Classical Heisenberg spins on the chain, with J₁, J₂ and J₅

The infinite chain has a site at every integer x, and R is the distance between two sites. Each site has a classical unit vector S in three dimensions, and H = Σ J Sᵢ·Sⱼ, counting each pair once, with couplings labelled by symmetry class.

class | R² | example | pairs per site
1 | 1 | 0 to 1 | 1
2 | 4 | 0 to 2 | 1
5 | 25 | −4 to 1 | 1

Bound the ground-state energy per site, E₀, for (J₁, J₂, J₅) = (−12, 13, −9), (20, 3, 1), (−8, 3, 1) and (−6, 2, 1).

Decimal bounds are rounded outwards (lower ones down, upper ones up). The field that saturates the spins is rounded up, and gaps come from the printed bounds.

The Luttinger–Tisza method relaxes |S| = 1 on every site to ⟨|S|²⟩ = 1 on average. The energy is then a quadratic form in Fourier modes, so E₀ ≥ min λ(k), where λ is Λ = ½ Σ J e^(ik·r), summed over the separations r. Here k·r = ux.
Λ = J₁ cos u + J₂ cos 2u + J₅ cos 5u

Symmetric points of the zone give:
k₁ = 0°: J₁ + J₂ + J₅
k₂ = 180°: J₂ − J₁ − J₅

For (−12, 13, −9), in terms of each class's mean C = ⟨Sᵢ·Sⱼ⟩, the energy per site is E = −12C₁ + 13C₂ − 9C₅ ≥ −34. A squared sum of the spins a, b, c, … of a cluster is never negative, and averaging it over the cluster's symmetry images constrains these means. Brackets give the classes of its pairs. Elaborate squares can do better than simple ones, but are listed only where they match the best bound from λ.
On the straight row a at 0, b at 1, c at 2 [ab, bc in class 1; ac in 2], L₁ = ⟨|a − b + c|²⟩ = 3 − 4C₁ + 2C₂ ≥ 0.
On the straight row a at −1, b at 0, c at 1, d at 3, e at 4 [ab, bc, de in 1; ac, cd in 2; bd, ce in a further class 3, with R² = 9; ad, be in a further class 4, with R² = 16; ae in 5], L₂ = ⟨|a + b + c + d − e|²⟩ = 5 + 2C₁ + 4C₂ − 2C₅ ≥ 0. So E + 243/10 = (37/10)L₁ + (7/5)L₂ + (31/5)(1 − C₅) ≥ 0.
In floating point, λ = −8, 34 at the symmetric points. Along k = q, with t = cos q, λ = −144t⁵ + 180t³ + 26t² − 57t − 13, which is least at t = 0.2954. The least found is −23.2531, at k = 72.8°. A grid of N steps along each reciprocal period misses at most B(2π/N)²/8, where B sums bounds on Λ's second derivatives in those phases. With B = 289, the grids N = 8, 64, 4096 (refined only where needed, in interval arithmetic) have the least λ = −13, −23.2492, −23.2530, and so prove E₀ ≥ −35.3, −23.60, −23.2531.
Coplanar spins at azimuth k·r on the site at r, with k = 72.8°, all at polar angle 90° (as whenever none is given), have C = (0.295708, −0.825113, 0.997564) and E ≤ −23.2530. So −23.2531 ≤ E₀ ≤ −23.2530. Relative to the size of the upper bound, the gaps were 46% (bonds), 4.5% (squares) and 0.00043% (Luttinger–Tisza, all from the grid and rounding). The lower bound used only ⟨|S|²⟩ = 1, so it holds for every mode. The uniform mode has eigenvalue −8, so at magnetization M, E ≥ −23.2531 + 15.2531M², and a field h ≥ 30.51, which adds −hM, saturates the spins.

For (20, 3, 1), E = 20C₁ + 3C₂ + C₅ ≥ −24.
On the sites of L₁, ⟨|a + 2b + c|²⟩ = 6 + 8C₁ + 2C₂, so L₃ = 3 + 4C₁ + C₂ ≥ 0. So E + 18 = 3L₃ + 8(1 + C₁) + (1 + C₅) ≥ 0.
Here λ = 24, −18 at the symmetric points. The least found is −18, at k₂.
Collinear spins with k = 180° have C = (−1, 1, −1) and E = −18. So E₀ = −18. The gaps were 33% (bonds) and 0 (squares).

For (−8, 3, 1), E = −8C₁ + 3C₂ + C₅ ≥ −12.
On the sites of L₁, ⟨|2b − a − c|²⟩ = 6 − 8C₁ + 2C₂, so L₄ = 3 − 4C₁ + C₂ ≥ 0. So E + 7 = L₁ + L₄ + (1 + C₅) ≥ 0.
Here λ = −4, 10 at the symmetric points. Along k = q, with t = cos q, λ = 16t⁵ − 20t³ + 6t² − 3t − 3, which is least at t = 0.7874. The least found is −6.5631, at k = 38.1°. With B = 45, the grids N = 8, 64, 8192 have the least λ = −6.3640, −6.55575, −6.5631, and so prove E₀ ≥ −9.9, −6.610, −6.5632.
Coplanar spins with k = 38.1° have C = (0.78694, 0.23853, −0.98325) and E ≤ −6.5631. So −6.5632 ≤ E₀ ≤ −6.5631. The gaps were 83% (bonds), 6.7% (squares) and 0.0015% (Luttinger–Tisza, all from the grid and rounding).

For (−6, 2, 1), E = −6C₁ + 2C₂ + C₅ ≥ −9. Better, E + 11/2 = (1/2)L₁ + L₄ + (1 + C₅) ≥ 0.
Here λ = −3, 7 at the symmetric points. Along k = q, with t = cos q, λ = 16t⁵ − 20t³ + 4t² − t − 2, which is least at t = 0.8030. The least found is −5.2375, at k = 36.6°. With B = 39, the grids N = 8, 64, 8192 have the least λ = −4.9497, −5.2048, −5.23747, and so prove E₀ ≥ −8.0, −5.252, −5.2375.
Coplanar spins with k = 36.6° have C = (0.8028, 0.2890, −0.9986) and E ≤ −5.2374. So −5.2375 ≤ E₀ ≤ −5.2374. The gaps were 72% (bonds), 5.0% (squares) and 0.0019% (Luttinger–Tisza, all from the grid and rounding).